Bounds on the spin states of a linear bridge between formally e_g¹ and e_g² ions

The cluster has five orbitals and five electrons, with model parameters in eV:
- ion A: orbitals z² and x²−y² at ε = 0, with z² raised by 0.3; U = 6, J = 1
- ligand L: orbital z at ε = −4; U = 4
- ion B: orbitals z² and x²−y² at ε = −7, with z² raised by 0.3; U = 6, J = 1
Each atom has Σ εᵢnᵢ + U Σ nᵢ↑nᵢ↓, plus Kanamori's (U − 5J/2)nᵢnⱼ − 2J Sᵢ·Sⱼ + J(c†ᵢ↑c†ᵢ↓cⱼ↓cⱼ↑ + h.c.) for each pair of its orbitals. The hopping −t Σσ (c†ᵢσ cⱼσ + h.c.) has t = 1.2 for A(z²)–L(z) and B(z²)–L(z).

E(S) is this finite model's lowest energy with total spin S, measured from −14.7 eV, the rounded minimum without hopping. Which spin is lowest, and how much of the Hilbert space does a proof need?

Bounds are rounded outwards (lower ones down, upper ones up, after a tiny safety margin that can shift even round values). Differences and percentages come from the printed numbers.

Write n(s) for an atom with n electrons and spin s. The atomic multiplets used below are
- A: 1(1/2) at 0; 2(1) at 3.3; 2(0) at 5.3; 3(1/2) at 13.6
- L: 0(0) at 0; 1(1/2) at −4; 2(0) at −4
- B: 1(1/2) at −7; 2(1) at −10.7; 2(0) at −8.7; 3(1/2) at −7.4

Sort the states of spin S into classes by the multiplet on each atom. If a state's parts have lengths xₖ, then ⟨H⟩ ≥ Σ fₖxₖ² − 2Σ τₖₗxₖxₗ, where fₖ is class k's atomic energy and τₖₗ, for l < k, is the norm of the hopping between two classes. So this comparison matrix's lowest eigenvalue bounds E(S) from below. H also conserves the parity of the electron count in each of {A(z²), L(z), B(z²)}, A(x²−y²) and B(x²−y²), so each parity sector can have its own matrix, and E(S) is at least the least of their bounds. Numerically a lowest state lies in (odd, odd, odd) for S = 1/2 and 3/2. There the matrix has 14 classes for S = 1/2 and nine classes for S = 3/2.

class | A L B | f | τ to earlier rows, S = 1/2 | τ to earlier rows, S = 3/2 | x² at the bound, S = 3/2 | true weight
1 | 1(1/2) 2(0) 2(1) | 0 | – | – | 0.778 | 0.794
2 | 1(1/2) 2(0) 2(0) | 2 | – | no such state | – | –
3 | 1(1/2) 1(1/2) 3(1/2) | 3.3 | 1.20 to 1, 1.20 to 2 | 1.20 to 1 | 0.069 | 0.069
4 | 2(1) 1(1/2) 2(1) | 3.3 | 1.47 to 1 | 1.47 to 1 | 0.127 | 0.115
5 | 2(0) 1(1/2) 2(1) | 5.3 | 0.849 to 1 | 0.849 to 1 | 0.015 | 0.015
6 | 2(1) 1(1/2) 2(0) | 5.3 | 1.47 to 2 | – | 0.0004 | 0.0002
7 | 2(1) 2(0) 1(1/2) | 7 | 1.47 to 4, 0.849 to 6 | 1.47 to 4, 0.849 to 6 | 0.005 | 0.002
8 | 2(0) 1(1/2) 2(0) | 7.3 | 0.849 to 2 | no such state | – | –
9 | 2(0) 2(0) 1(1/2) | 9 | 1.47 to 5, 0.849 to 8 | no such state | – | –
10 | 2(1) 0(0) 3(1/2) | 10.6 | 1.20 to 3, 1.47 to 4, 0.849 to 6 | 1.20 to 3, 1.47 to 4, 0.849 to 6 | 0.005 | 0.004
11 | 2(0) 0(0) 3(1/2) | 12.6 | 1.20 to 3, 1.47 to 5, 0.849 to 8 | no such state | – | –
12 | 3(1/2) 1(1/2) 1(1/2) | 17.3 | 1.20 to 7, 1.20 to 9 | 1.20 to 7 | 0.00004 | 0.00003
13 | 3(1/2) 0(0) 2(1) | 17.6 | 1.47 to 4, 0.849 to 5, 1.20 to 12 | 1.47 to 4, 0.849 to 5, 1.20 to 12 | 0.001 | 0.001
14 | 3(1/2) 0(0) 2(0) | 19.6 | 1.47 to 6, 0.849 to 8, 1.20 to 12 | no such state | – | –

With their entries unrounded, the matrices' lowest eigenvalues are at least −1.144 and −1.068. Next, keep all states below a cut in f. Alone they give an upper bound. Keeping their coupling to the rest, whose own block is replaced by floors from its comparison matrix, gives a lower bound. For S = 3/2 the cuts keep 2, 2, 12, 16 and 18 of 24 states. The last row is a verified diagonalization, and the others took 0.2 s in all.

method | E(1/2) | E(3/2)
classes by charge alone | ≥ −1.611 | ≥ −1.181
classes by multiplet | ≥ −1.144 | ≥ −1.068
classes by multiplet and parity | ≥ −1.144 | ≥ −1.068
cut at 1 eV | [−1.144, 0.001] | [−1.068, 0.001]
cut at 3 eV | [−1.144, 0.001] | [−1.068, 0.001]
cut at 6 eV | [−1.067, −0.960] | [−1.068, −0.960]
cut at 10 eV | [−1.011, −0.966] | [−1.030, −0.972]
cut at 16 eV | [−1.011, −0.992] | [−1.030, −1.010]
all states | [−1.0107, −1.0106] | [−1.0295, −1.0294]

For S = 3/2 the multiplet bound in the sector shown misses the last row's upper end by 0.0386 eV, or 3.7% of |E(3/2)|, which measures the gain from hopping. Making the true state's couplings between classes all negative changes nothing, so the slack comes from its parts not attaining the norms and floors. The ground state is a quartet, as the same diagonalization puts the spins not shown at or above 3.29 eV, and the doublet is 18.7 to 18.9 meV higher. Given its upper bound, the rows down to the cut at 10 eV already exclude the other spin shown. Comparing the bounds by multiplet and parity with each other would wrongly favour S = 1/2.

With every hopping scaled, the bound by multiplet and parity and a numerical eigenvector give these brackets.

factor | E(1/2) | E(3/2) | width/|E(3/2)|
0.25 | [−0.07633, −0.07539] | [−0.07581, −0.07553] | 0.37%
0.5 | [−0.302, −0.288] | [−0.2940, −0.2901] | 1.3%
1.5 | [−2.381, −1.978] | [−2.149, −2.035] | 5.6%
2 | [−3.865, −3.098] | [−3.426, −3.207] | 6.8%